The vorticity at which a superconducting ring nucleates in a non-uniform field

The linearized Ginzburg–Landau operator H = (−i∇ − A)² + 4r² acts on the continuum ring 1/3 < r < 1, with ∂ψ/∂r = 0 at r = 1/3 and ∂ψ/∂r = −½ψ at r = 1. The field is B = 8 − 8r², in the hole too, so A_φ = 4r − 2r³. Which angular factor e^(imφ) has the lowest level E, and what is E?

Bounds are rounded outwards (lower ones down, upper ones up). Gaps come from the printed numbers.

The enclosed flux is Φ = 4r² − 2r⁴ quanta, and sector m has the potential (m − Φ)²/r² + 4r². Since 34/81 ≤ Φ ≤ 2, any m < 0 or m > 2 has a higher potential everywhere than the nearer of those two, and can't be lowest. Put r = 1/3 + (2/3)x and call the radial function f(x). For f > 0 obeying the boundary conditions, a sector's lowest level lies within the range of Hf/f (Barta). When its numerator and denominator are expanded in x^j(1 − x)^(n − j), with n the larger degree, Hf/f is a weighted mean of the ratios of their coefficients. Numerical solutions suggest separating the sectors at 4.8.

m = 1: Hf = [−(6561 + 26244x + 26244x²)f″ − (13122 + 26244x)f′ + (10132 − 37760x + 60544x² + 163840x³ + 4096x⁴ − 81920x⁵ − 8192x⁶ + 16384x⁷ + 4096x⁸)f]/(2916 + 11664x + 11664x²), with f′(1) = −(1/3)f(1) and f′(0) = 0.
  f = 4 − x² − x³ + x⁴, f′ = −2x − 3x² + 4x³,
  Hf/f = (26825 − 16471x + 227559x² + 275884x³ − 208086x⁴ − 294912x⁵ − 70080x⁶ + 153600x⁷ + 55296x⁸ − 45056x⁹ − 14336x¹⁰ + 6144x¹¹ + 2048x¹²)/(5832 + 23328x + 21870x² − 7290x³ − 10206x⁴ + 5832x⁶).
The ratios are 26825/5832 ≈ 4.60, 305429/93312 ≈ 3.27, 1816828/663390 ≈ 2.74, 7547069/2777490 ≈ 2.72, 23075685/7644294 ≈ 3.02, 51089274/14597496 ≈ 3.50, 80177472/19866708 ≈ 4.04, 87629202/19452636 ≈ 4.50, 65275875/13632300 ≈ 4.79, 32000913/6689304 ≈ 4.78, 9684036/2191374 ≈ 4.42, 1581201/433026 ≈ 3.65, 98415/39366 ≈ 2.50, all below 4.8.

m = 0: Hf = [−(6561 + 13122x)f″ − 13122f′ + (5920 + 33344x + 56064x² + 10240x³ − 37120x⁴ − 7680x⁵ + 7168x⁶ + 2048x⁷)f]/(2916 + 5832x).
  f = 5 − 8x² + 9x³ − 3x⁴, f′ = −16x + 27x² − 12x³,
  Hf/f = (67288 + 116165x − 296863x² + 233792x³ − 175888x⁴ + 142112x⁵ + 128384x⁶ − 146560x⁷ − 7552x⁸ + 35584x⁹ − 1536x¹⁰ − 3072x¹¹)/(7290 + 14580x − 11664x² − 10206x³ + 21870x⁴ − 8748x⁵).
The ratios are 67288/7290 ≈ 9.23, 856333/94770 ≈ 9.04, 4565627/535086 ≈ 8.53, 13891970/1743768 ≈ 7.97, 27152220/3675618 ≈ 7.39, 36002286/5308578 ≈ 6.78, 33335658/5407722 ≈ 6.16, 22031352/3917646 ≈ 5.62, 10574388/1991628 ≈ 5.31, 3642813/679428 ≈ 5.36, 824499/139968 ≈ 5.89, 91854/13122 ≈ 7.00, all above 4.8.

m = 2: Hf = [−(6561 + 26244x + 26244x²)f″ − (13122 + 26244x)f′ + (66832 − 120704x − 1664x² + 205312x³ + 24832x⁴ − 81920x⁵ − 8192x⁶ + 16384x⁷ + 4096x⁸)f]/(2916 + 11664x + 11664x²).
  f = 8 + 29x² − 83x³ + 115x⁴ − 99x⁵ + 50x⁶ − 11x⁷, f′ = 58x − 249x² + 460x³ − 495x⁴ + 300x⁵ − 77x⁶,
  Hf/f = (77059 + 9259x + 3081611x² − 8531384x³ + 9091281x⁴ + 4810977x⁵ − 17695223x⁶ + 13422558x⁷ − 4815552x⁸ − 220096x⁹ + 2455040x¹⁰ − 1006976x¹¹ − 329728x¹² + 251904x¹³ + 12288x¹⁴ − 22528x¹⁵)/(11664 + 46656x + 88938x² + 48114x³ − 147258x⁴ + 42282x⁵ + 166212x⁶ − 301806x⁷ + 227448x⁸ − 64152x⁹).
The ratios are 77059/11664 ≈ 6.607, 1165144/221616 ≈ 5.257, 11302432/1966842 ≈ 5.746, 67433973/10757124 ≈ 6.269, 255636142/40271418 ≈ 6.348, 663760906/108763884 ≈ 6.103, 1261099200/218449224 ≈ 5.773, 1837398600/332244666 ≈ 5.530, 2101816755/386180460 ≈ 5.443, 1884511656/343446480 ≈ 5.487, 1293732972/232056738 ≈ 5.575, 654601905/117129888 ≈ 5.589, 232758036/42825834 ≈ 5.435, 54889326/10733796 ≈ 5.114, 7951932/1653372 ≈ 4.810, 590490/118098 ≈ 5.000, all above 4.8.

So the ground state has m = 1. Polynomials fitted to flatten Hf/f about the numerical energies, checked exactly, for it and for m = 2, which lies about 1.72 higher:
degree | E ≥ | E ≤ | m = 2 level ≥ | ≤ | E's gap/splitting | seconds
3 | 3.0 | 5.7 | 0 | 15 | 1.6 | 0.01
4 | 2.9 | 4.9 | 2.4 | 9.0 | 1.2 | 0.01
6 | 3.68 | 3.88 | 5.03 | 6.01 | 0.12 | 0.02
8 | 3.760 | 3.785 | 5.41 | 5.57 | 0.015 | 0.03
11 | 3.77186 | 3.77271 | 5.4848 | 5.4914 | 4.9e-4 | 0.04
15 | 3.7722756 | 3.7722835 | 5.488007 | 5.488084 | 4.6e-6 | 0.06

The candidate sectors' lowest levels are about 6.966 (m = 0), 3.772 (m = 1) and 5.488 (m = 2). The commutator bound H ≥ B + 4r² would claim 4, which is false here: it omits a boundary term.

The lowest sector as B is scaled:
factor | m | lower | upper
0.3 | 0 | 3.4438 | 3.4439
0.55 | 1 | 3.7060 | 3.7061
0.85 | 1 | 3.5826 | 3.5827
1 | 1 | 3.7722 | 3.7723
1.1 | 1 | 3.9895 | 3.9896
So E is lower at factor 0.85 than at 0.55, although the field is stronger.